The minimal polynomial of eight Majorana fermions with four couplings

The γᵢ are Hermitian, with γᵢγⱼ + γⱼγᵢ = 2δᵢⱼ, and act on 16 states, of both fermion parities. A string is a Hermitian product such as iγ₁γ₂, and squares to 1. Without writing a matrix, find the lowest eigenvalue E₀ of
  (a) H = 4iγ₁γ₆ + 2γ₁γ₃γ₆γ₇ − 3γ₁γ₄γ₅γ₈ − 4γ₂γ₃γ₅γ₈
  (b) H = −iγ₁γ₆ + γ₁γ₃γ₆γ₇ − γ₁γ₄γ₅γ₈ + γ₂γ₃γ₅γ₈
  (c) H = −3iγ₁γ₆ + 4γ₁γ₃γ₆γ₇ − 4γ₁γ₄γ₅γ₈ − 2γ₂γ₃γ₅γ₈

Bounds are rounded outwards (lower ones down, upper ones up). Percentages come from the rounded numbers as printed, and are rounded up.

(a) In H², only commuting pairs leave cross terms:
  2(4iγ₁γ₆)(2γ₁γ₃γ₆γ₇) = 16iγ₃γ₇
  2(4iγ₁γ₆)(−4γ₂γ₃γ₅γ₈) = 32iγ₁γ₂γ₃γ₅γ₆γ₈
  2(−3γ₁γ₄γ₅γ₈)(−4γ₂γ₃γ₅γ₈) = −24γ₁γ₂γ₃γ₄
Multiplying on,
  H² = 45 + 16iγ₃γ₇ + 32iγ₁γ₂γ₃γ₅γ₆γ₈ − 24γ₁γ₂γ₃γ₄
  H³ = 340iγ₁γ₆ + 154γ₁γ₃γ₆γ₇ − 231γ₁γ₄γ₅γ₈ − 380γ₂γ₃γ₅γ₈ − 48iγ₁γ₃γ₄γ₅γ₇γ₈ − 48γ₂γ₄γ₆γ₇
  H⁴ = 3881 + 1440iγ₃γ₇ + 2880iγ₁γ₂γ₃γ₅γ₆γ₈ − 2160γ₁γ₂γ₃γ₄

Try H⁴ = a + bH + cH² + dH³. Four of the coefficients require
  iγ₃γ₇: 16c = 1440
  iγ₁γ₃γ₄γ₅γ₇γ₈: −48d = 0
  constant: a + 45c = 3881
  iγ₁γ₆: 4b + 340d = 0
The only solution is a = −169, b = 0, c = 90, d = 0, and it fits every string. No lower degree works, so the eigenvalues are exactly the roots of x⁴ − 90x² + 169 = (x² − 8x − 13)(x² + 8x − 13). The factor x² + 8x − 13 first vanishes at −4 − √29 ≈ −9.39 and x² − 8x − 13 first vanishes at 4 − √29 ≈ −1.39. The lowest root is −4 − √29 ≈ −9.3852.

Dividing out that root leaves q(x) = x³ + (−4 − √29)x² + (−45 + 8√29)x − 52 + 13√29, with q(E₀) = −928 − 128√29, and the projector on the lowest level is
  q(H)/q(E₀) = (1/4)[1 + (−4i/13 − 36i√29/377)γ₁γ₆ − (2√29/29)γ₁γ₃γ₆γ₇ + (3√29/29)γ₁γ₄γ₅γ₈ + (9/13 + 16√29/377)γ₂γ₃γ₅γ₈ + (2i√29/29)γ₃γ₇ + (4i√29/29)γ₁γ₂γ₃γ₅γ₆γ₈ − (3√29/29)γ₁γ₂γ₃γ₄ + (6i/13 − 24i√29/377)γ₁γ₃γ₄γ₅γ₇γ₈ + (6/13 − 24√29/377)γ₂γ₄γ₆γ₇].
Its trace is 16·(1/4) = 4, the number of ground states, and each coefficient in the bracket is that string's mean over them. As a check, ⟨H⟩ = 4·(−4/13 − 36√29/377) + 2·(−2√29/29) − 3·(3√29/29) − 4·(9/13 + 16√29/377) = −4 − √29.

(b) The cross terms are
  2(−iγ₁γ₆)(γ₁γ₃γ₆γ₇) = −2iγ₃γ₇
  2(−iγ₁γ₆)(γ₂γ₃γ₅γ₈) = 2iγ₁γ₂γ₃γ₅γ₆γ₈
  2(−γ₁γ₄γ₅γ₈)(γ₂γ₃γ₅γ₈) = 2γ₁γ₂γ₃γ₄
Multiplying on,
  H² = 4 − 2iγ₃γ₇ + 2iγ₁γ₂γ₃γ₅γ₆γ₈ + 2γ₁γ₂γ₃γ₄
  H³ = −8iγ₁γ₆ + 6γ₁γ₃γ₆γ₇ − 6γ₁γ₄γ₅γ₈ + 8γ₂γ₃γ₅γ₈ + 2iγ₁γ₃γ₄γ₅γ₇γ₈ + 2γ₂γ₄γ₆γ₇
  H⁴ = 28 − 16iγ₃γ₇ + 16iγ₁γ₂γ₃γ₅γ₆γ₈ + 16γ₁γ₂γ₃γ₄

Try H⁴ = a + bH + cH² + dH³. Four of the coefficients require
  iγ₃γ₇: −2c = −16
  iγ₁γ₃γ₄γ₅γ₇γ₈: 2d = 0
  constant: a + 4c = 28
  iγ₁γ₆: −b − 8d = 0
The only solution is a = −4, b = 0, c = 8, d = 0, which fits every string and gives x⁴ − 8x² + 4 = (x² − 2x − 2)(x² + 2x − 2). The factor x² + 2x − 2 first vanishes at −1 − √3 ≈ −2.73 and x² − 2x − 2 first vanishes at 1 − √3 ≈ −0.73. The lowest root is −1 − √3 ≈ −2.7321.

Now q(x) = x³ + (−1 − √3)x² + (−4 + 2√3)x − 2 + 2√3, with q(E₀) = −24 − 8√3, and
  q(H)/q(E₀) = (1/4)[1 + (i/2 + i√3/6)γ₁γ₆ − (√3/3)γ₁γ₃γ₆γ₇ + (√3/3)γ₁γ₄γ₅γ₈ + (−1/2 − √3/6)γ₂γ₃γ₅γ₈ − (i√3/3)γ₃γ₇ + (i√3/3)γ₁γ₂γ₃γ₅γ₆γ₈ + (√3/3)γ₁γ₂γ₃γ₄ + (−i/2 + i√3/6)γ₁γ₃γ₄γ₅γ₇γ₈ + (−1/2 + √3/6)γ₂γ₄γ₆γ₇].
Its trace is 16·(1/4) = 4. As a check, ⟨H⟩ = −1/2 − √3/6 − √3/3 − √3/3 − 1/2 − √3/6 = −1 − √3.

(c) The cross terms are
  2(−3iγ₁γ₆)(4γ₁γ₃γ₆γ₇) = −24iγ₃γ₇
  2(−3iγ₁γ₆)(−2γ₂γ₃γ₅γ₈) = −12iγ₁γ₂γ₃γ₅γ₆γ₈
  2(−4γ₁γ₄γ₅γ₈)(−2γ₂γ₃γ₅γ₈) = −16γ₁γ₂γ₃γ₄
Multiplying on,
  H² = 45 − 24iγ₃γ₇ − 12iγ₁γ₂γ₃γ₅γ₆γ₈ − 16γ₁γ₂γ₃γ₄
  H³ = −255iγ₁γ₆ + 252γ₁γ₃γ₆γ₇ − 212γ₁γ₄γ₅γ₈ − 190γ₂γ₃γ₅γ₈ + 96iγ₁γ₃γ₄γ₅γ₇γ₈ − 64γ₂γ₄γ₆γ₇
  H⁴ = 3001 − 2160iγ₃γ₇ − 1080iγ₁γ₂γ₃γ₅γ₆γ₈ − 1440γ₁γ₂γ₃γ₄

Try H⁴ = a + bH + cH² + dH³. Four of the coefficients require
  iγ₃γ₇: −24c = −2160
  iγ₁γ₃γ₄γ₅γ₇γ₈: 96d = 0
  constant: a + 45c = 3001
  iγ₁γ₆: −3b − 255d = 0
The only solution is a = −1049, b = 0, c = 90, d = 0, which fits every string and gives x⁴ − 90x² + 1049. The largest x² is 45 + 4√61 ≈ 76.2410, so E₀ = −√(45 + 4√61).

For comparison, start from the uniform mixture with iγ₁γ₆ = 1, iγ₃γ₇ = −1. With c = cos θ and s = sin θ, U = exp(iθG/2) has U†PU = cP + i·sPG if P anticommutes with G. Apply U in turn for
  G = γ₄γ₅γ₆γ₈, c₁ = 15/17, s₁ = 8/17
  G = iγ₁γ₂γ₅γ₆γ₇γ₈, c₂ = 24/25, s₂ = 7/25
Only products of the fixed strings have nonzero means in the starting state, so ⟨iγ₁γ₆⟩ = c₁ = 15/17, ⟨γ₁γ₃γ₆γ₇⟩ = −c₁c₂ = −72/85, ⟨γ₁γ₄γ₅γ₈⟩ = s₁c₂ = 192/425, ⟨γ₂γ₃γ₅γ₈⟩ = c₁s₂ = 21/85. This gives ⟨H⟩ = −3·(15/17) + 4·(−72/85) − 4·(192/425) − 2·(21/85) = −3543/425 ≤ −8.3364. So −8.7317 ≤ E₀ ≤ −8.7316, and that state misses at most 4.6% of E₀.